Boundary terms in a cluster bound for the t–J model on a chain with triangles, four-rings and four sites per cell at n = 3/4

Spin-½ electrons move on an infinite one-dimensional lattice with sites A, B, C and D in each cell, and the operators c are projected so that no site is doubly occupied. Each cell's bonds, with the far end's cell offset in brackets, are of four types:
  α: A–C, B–D
  β: A–D, B–C
  γ: C–D
  δ: B–D(1), C–A(1)
Coordination numbers are 3 for A and B, and 4 for C and D.

  H = Σ_bonds [−t T_ij + J(S_i·S_j − (1/4) n_i n_j)],

with T_ij = Σ_σ (c†_iσ c_jσ + h.c.), n_i = n_i↑ + n_i↓ and S_i the spin at i. Here t = 1 and J = 1. There are n = 3/4 electrons per site, or 3 per cell, and e is the ground-state energy per site.

Take the cluster A0 B0 C0 D0 A1, with sites numbered 1 to 5 in that order. Sites are named by position, so B1 is site B of cell 1. Which equalities between the means of equivalent operators raise its lower bound on e most, starting from equal weights?

Bounds are rounded outwards (lower ones down, upper ones up). Gaps and percentages come from the printed numbers.

Averaging a ground state over the lattice's symmetries keeps its energy and gives equivalent terms equal means. The equivalent sites are A ~ B and C ~ D. So if a cluster operator h has the same total coefficient, for each type of term, as one cell of H − μ Σ n_i, then 4e − 3μ = ⟨h⟩, which is at least the lowest level λ of h over all sectors of particle number and Sᶻ. Each bound has its own best μ, and a cluster's means refer to a mixture of the lowest states of h with the right density. The cluster has the bonds α 13 24, β 14 23, γ 34, δ 35. Equal weights give
  h = −(T_13 + T_14 + T_23 + T_24 + T_34) − 2 T_35 + (S_1·S_3 + S_1·S_4 + S_2·S_3 + S_2·S_4 + S_3·S_4) − 0.25(n_1 n_3 + n_1 n_4 + n_2 n_3 + n_2 n_4 + n_3 n_4) + 2 S_3·S_5 − 0.5 n_3 n_5 − μ[(2/3)(n_1 + n_2 + n_5) + (n_3 + n_4)],
and e ≥ −1.2827 at μ ≈ 0.30. The largest sector has 30 states. Some of the means that should agree are (uncertified)
  T_13 0.448, T_24 0.224;
  S_1·S_3 −0.141, S_2·S_4 −0.348;
  n_1 n_3 0.455, n_2 n_4 0.656;
  T_14 0.224, T_23 0.448;
  S_1·S_4 −0.348, S_2·S_3 −0.141;
  n_1 n_4 0.656, n_2 n_3 0.455;
  n_1 0.774, n_2 0.774, n_5 0.700;
  n_3 0.647, n_4 0.854.

Upper bounds come from trial states. Uncorrelated sites, filled at random, have energy −63/256. A Fermi sea with one fixed spin direction on each site (a net spin of 0.12 per site, densities that differ by up to 0.53 on equivalent sites) gives e ≤ −0.7711. Matrix-product states of bond dimension 16, 40 and 100 give e ≤ −1.1158, −1.1242 and −1.1263. A gap is the distance from a lower bound to −1.1263, relative to the energy −63/256 + 1.1263 ≈ 0.8802 gained over the uncorrelated sites.

If operators F and G are equivalent in the lattice, a multiple of F − G may be added to h, and the best one forces ⟨F⟩ = ⟨G⟩. We write S_ij = ½ c†_i σ c_j + h.c. (σ being the Pauli matrices). For the five types of operator whose means disagree most, among simple ones on up to three orbitals, imposing just the most violated relation gives
  n_4 T_13 − n_3 T_24, with mean 0.233: e ≥ −1.2767;
  n_4 T_23 − n_3 T_14, with mean 0.233: e ≥ −1.2767;
  T_13 − T_24, with mean 0.224: e ≥ −1.2770;
  T_23 − T_14, with mean 0.224: e ≥ −1.2770;
  n_2 T_13 − n_1 T_24, with mean 0.221: e ≥ −1.2774.
Each step below makes such trials and keeps the best, reoptimizing all coefficients. An arrow is a translation, and ~ another symmetry.
step | F | G | their sites | ⟨F⟩, ⟨G⟩ before | both after | lower bound | its rise as a share of the starting gap
1 | n_4 T_13 | n_3 T_24 | D0 A0 C0 ~ C0 B0 D0 | 0.394, 0.161 | 0.261 | −1.2767 | 3.8%
2 | S_1·S_3 | S_2·S_4 | A0 C0 ~ B0 D0 | −0.107, −0.305 | −0.172 | −1.2562 | 13%
3 | S_2·S_3 | S_1·S_4 | B0 C0 ~ A0 D0 | −0.160, −0.290 | −0.178 | −1.2470 | 5.9%
4 | n_3 T_14 | n_4 T_23 | C0 A0 D0 ~ D0 B0 C0 | 0.423, 0.264 | 0.329 | −1.2415 | 3.5%
5 | n_1 n_2 n_4 | n_1 n_2 n_3 | A0 B0 D0 ~ A0 B0 C0 | 0.368, 0.348 | 0.355 | −1.2410 | 0.3%
6 | S_2·S_13 | S_1·S_24 | B0 A0 C0 ~ A0 B0 D0 | 0.018, 0.002 | 0.013 | −1.2405 | 0.3%
7 | S_1·S_23 | S_2·S_14 | A0 B0 C0 ~ B0 A0 D0 | 0.021, −0.002 | 0.013 | −1.2394 | 0.7%
8 | n_5 | n_1 | A1 → A0 | 0.795, 0.753 | 0.771 | −1.2390 | 0.3%
9 | S_4·S_12 | S_3·S_12 | D0 A0 B0 ~ C0 A0 B0 | −0.036, −0.046 | −0.041 | −1.2389 | 0.1%
10 | n_1 T_24 | n_2 T_13 | A0 B0 D0 ~ B0 A0 C0 | 0.307, 0.297 | 0.310 | −1.2389 | 0%
11 | T_14 | T_23 | A0 D0 ~ B0 C0 | 0.369, 0.363 | 0.374 | −1.2385 | 0.3%
12 | S_4·S_23 | S_3·S_14 | D0 B0 C0 ~ C0 A0 D0 | −0.183, −0.189 | −0.186 | −1.2384 | 0.1%
13 | n_3 S_2·S_4 | n_4 S_1·S_3 | C0 B0 D0 ~ D0 A0 C0 | −0.091, −0.096 | −0.089 | −1.2382 | 0.1%
14 | n_2 S_3·S_4 | n_1 S_3·S_4 | B0 C0 D0 ~ A0 C0 D0 | −0.006, −0.010 | −0.010 | −1.2380 | 0.1%
15 | n_3 S_1·S_4 | n_4 S_2·S_3 | C0 A0 D0 ~ D0 B0 C0 | −0.094, −0.098 | −0.092 | −1.2379 | 0.1%

Steps 1, 4, 5, 6, 7, 9, 10, 12, 13, 14 and 15 bring in operators that h did not contain. Rounded to three decimals, the final certificate, at μ = 0.295, adds to h
  −0.363(n_4 T_13 − n_3 T_24) + 1.287(S_1·S_3 − S_2·S_4) + 0.921(S_2·S_3 − S_1·S_4) + 0.024(n_3 T_14 − n_4 T_23) + 0.269(n_1 n_2 n_4 − n_1 n_2 n_3) + 0.314(S_2·S_13 − S_1·S_24) + 0.47(S_1·S_23 − S_2·S_14) + 0.071(n_5 − n_1) + 0.419(S_4·S_12 − S_3·S_12) + 0.259(n_1 T_24 − n_2 T_13) + 0.485(T_14 − T_23) + 0.566(S_4·S_23 − S_3·S_14) + 0.783(n_3 S_2·S_4 − n_4 S_1·S_3) + 0.482(n_2 S_3·S_4 − n_1 S_3·S_4) + 0.337(n_3 S_1·S_4 − n_4 S_2·S_3).
With 0, 1, 2, … electrons the lowest levels are about 0.00, −3.44, −5.64, −5.836, −5.837, −5.27. The proved minimum gives e ≥ [−5.8367 + 0.295 × 3]/4 ≥ −1.2380. A separate certificate, not shown, has less rounded coefficients, and its own minimum over all particle numbers gives −1.2379.

Optimizing the weights of H's terms imposes 9 relations and gives −1.2404. Whole families add to that:
family | more relations | lower bound | share of that gap closed
+ S_k·S_ij | 6 | −1.2383 | 1.8%
+ n_k S_i·S_j | 6 | −1.2384 | 1.8%
+ the families on up to three orbitals together | 20 | −1.2376 | 2.5%
The single families' largest mismatches at the optimized weights are S_2·S_13 0.014 against S_1·S_24 −0.001; n_4 S_1·S_2 0.093 against n_3 S_1·S_2 0.084.
The families n_k T_ij and n_k n_i n_j, with eight relations in all, gain next to nothing alone and have no row. The last row took 0.2 s from a warm start, and the 15 chosen relations reach 99.3% of its gain over their starting point.

The gap 0.1113 of the best bound splits among the terms of H by the difference of their uncertified means:
term | coefficient per site | mean in the bound | in the best trial state | part of the gap
T_ij on α bonds | −0.5 | 0.374 | 0.368 | 0.003
S_i·S_j on α bonds | 0.5 | −0.196 | −0.204 | −0.004
T_ij on β bonds | −0.5 | 0.374 | 0.333 | 0.021
S_i·S_j on β bonds | 0.5 | −0.196 | −0.203 | −0.004
T_ij on γ bonds | −0.25 | 0.385 | 0.442 | −0.014
S_i·S_j on γ bonds | 0.25 | −0.090 | −0.113 | −0.006
T_ij on δ bonds | −0.5 | 0.463 | 0.300 | 0.082
S_i·S_j on δ bonds | 0.5 | −0.184 | −0.106 | 0.039
n_i n_j on δ bonds | −0.125 | 0.506 | 0.537 | −0.004
Three smaller terms, not listed, make up −0.002.

Result: −1.2376 ≤ e ≤ −1.1263, a gap of 13%. The lower bound comes from adding the families on up to three orbitals together, by a separate certificate that is not shown. The best mean-field energy found, −0.7711, is too high by 0.3552 to 0.4665.